Lehmann's and Ritz's bounds from two functions for a particle on the 4-sphere

(a) A particle on the unit 4-sphere has H = −∇² + V with V = (1/2) cos θ + 2 cos²θ (ħ²/2m = 1), where θ is the angle from a pole. E₀ < E₁ < … are its levels among functions of θ alone. Enclose E₀ and E₁ with 2 × 2 matrices.
(b) As in (a), with V = 2 cos θ + 2 cos²θ.

Bounds, including those on roots, are rounded outwards (lower ones down, upper ones up). Percentage gaps come from the rounded numbers as printed.

(a) Here ∇²ψ = ψ″ + 3ψ′ cot θ, with weight sin³θ. With c = cos θ ∈ [−1, 1], V = 2c² + c/2.

Without V, level n is n(n + 3). Since
  V + 1/32 = 2c² + c/2 + 1/32 = 2(c + 1/8)² ≥ 0
min–max gives E₂ ≥ 10 − 1/32 = 319/32 > 29/3.

Put K = H − 29/3, and take χ₁ = 1 and χ₂ = c. Then Kχ₁ = 2c² + c/2 − 29/3 and Kχ₂ = 2c³ + c²/2 − 17c/3. Averaging over the normalized measure, ⟨cⁿ⁺²⟩/⟨cⁿ⟩ = (n + 1)/(n + 5) and odd moments vanish, so ⟨c²⟩ = 1/5, ⟨c⁴⟩ = 3/35 and ⟨c⁶⟩ = 1/21. Then
  A₁₁ = (χ₁, Kχ₁) = ⟨2c² + c/2 − 29/3⟩ = 2/5 − 29/3 = −139/15
  A₁₂ = (χ₁, Kχ₂) = ⟨2c³ + c²/2 − 17c/3⟩ = 1/10
  A₂₂ = (χ₂, Kχ₂) = ⟨2c⁴ + c³/2 − 17c²/3⟩ = 6/35 − 17/15 = −101/105
  B₁₁ = (Kχ₁, Kχ₁) = ⟨4c⁴ + 2c³ − 461c²/12 − 29c/3 + 841/9⟩ = 12/35 − 461/60 + 841/9 = 108491/1260
  B₁₂ = (Kχ₁, Kχ₂) = ⟨4c⁵ + 2c⁴ − 365c³/12 − 23c²/3 + 493c/9⟩ = 6/35 − 23/15 = −143/105
  B₂₂ = (Kχ₂, Kχ₂) = ⟨4c⁶ + 2c⁵ − 269c⁴/12 − 17c³/3 + 289c²/9⟩ = 4/21 − 269/140 + 289/45 = 5911/1260
and the overlaps are S = [[1, 0], [0, 1/5]]. A is negative definite, with determinant 56093/6300.

Write E = 29/3 − s. Ritz's det(A + sS) = 0 is 1260s² − 17736s + 56093 = 0, with roots of at least 9.2778 and 4.7983. Lehmann's det(B + sA) = 0 is 14135436s² − 200075496s + 638345645 = 0, with roots of at most 9.2966 and 4.8577. The latter is Ritz's method for 1/K on the vectors Kχ, and gives lower bounds on E₀ and E₁, since K has no third negative level.

So 0.3700 ≤ E₀ ≤ 0.3889 and 4.8089 ≤ E₁ ≤ 4.8684, gaps of 0.42% and 1.3% of the numerical spacing. The uncertified numerical values are 0.37240 and 4.84254.

(b) With c = cos θ ∈ [−1, 1], V = 2c² + 2c.

Without V, level n is n(n + 3). Since
  V + 1/2 = 2c² + 2c + 1/2 = 2(c + 1/2)² ≥ 0
min–max gives E₂ ≥ 10 − 1/2 = 19/2.

Put K = H − 19/2, and take χ₁ = 1 and χ₂ = c. Then Kχ₁ = 2c² + 2c − 19/2 and Kχ₂ = 2c³ + 2c² − 11c/2. Averaging over the normalized measure, ⟨cⁿ⁺²⟩/⟨cⁿ⟩ = (n + 1)/(n + 5) and odd moments vanish, so ⟨c²⟩ = 1/5, ⟨c⁴⟩ = 3/35 and ⟨c⁶⟩ = 1/21. Then
  A₁₁ = (χ₁, Kχ₁) = ⟨2c² + 2c − 19/2⟩ = 2/5 − 19/2 = −91/10
  A₁₂ = (χ₁, Kχ₂) = ⟨2c³ + 2c² − 11c/2⟩ = 2/5
  A₂₂ = (χ₂, Kχ₂) = ⟨2c⁴ + 2c³ − 11c²/2⟩ = 6/35 − 11/10 = −13/14
  B₁₁ = (Kχ₁, Kχ₁) = ⟨4c⁴ + 8c³ − 34c² − 38c + 361/4⟩ = 12/35 − 34/5 + 361/4 = 11731/140
  B₁₂ = (Kχ₁, Kχ₂) = ⟨4c⁵ + 8c⁴ − 26c³ − 30c² + 209c/4⟩ = 24/35 − 6 = −186/35
  B₂₂ = (Kχ₂, Kχ₂) = ⟨4c⁶ + 8c⁵ − 18c⁴ − 22c³ + 121c²/4⟩ = 4/21 − 54/35 + 121/20 = 1973/420
and the overlaps are S = [[1, 0], [0, 1/5]]. A is negative definite, with determinant 829/100.

Write E = 19/2 − s. Ritz's det(A + sS) = 0 is 140s² − 1924s + 5803 = 0, with roots of at least 9.2727 and 4.47. Lehmann's det(B + sA) = 0 is 487452s² − 6838708s + 21484655 = 0, with roots of at most 9.28 and 4.7496.

So 0.2200 ≤ E₀ ≤ 0.2273 and 4.7504 ≤ E₁ ≤ 5.0300, gaps of 0.16% and 6.0% of the numerical spacing. The uncertified numerical values are 0.22116 and 4.85253.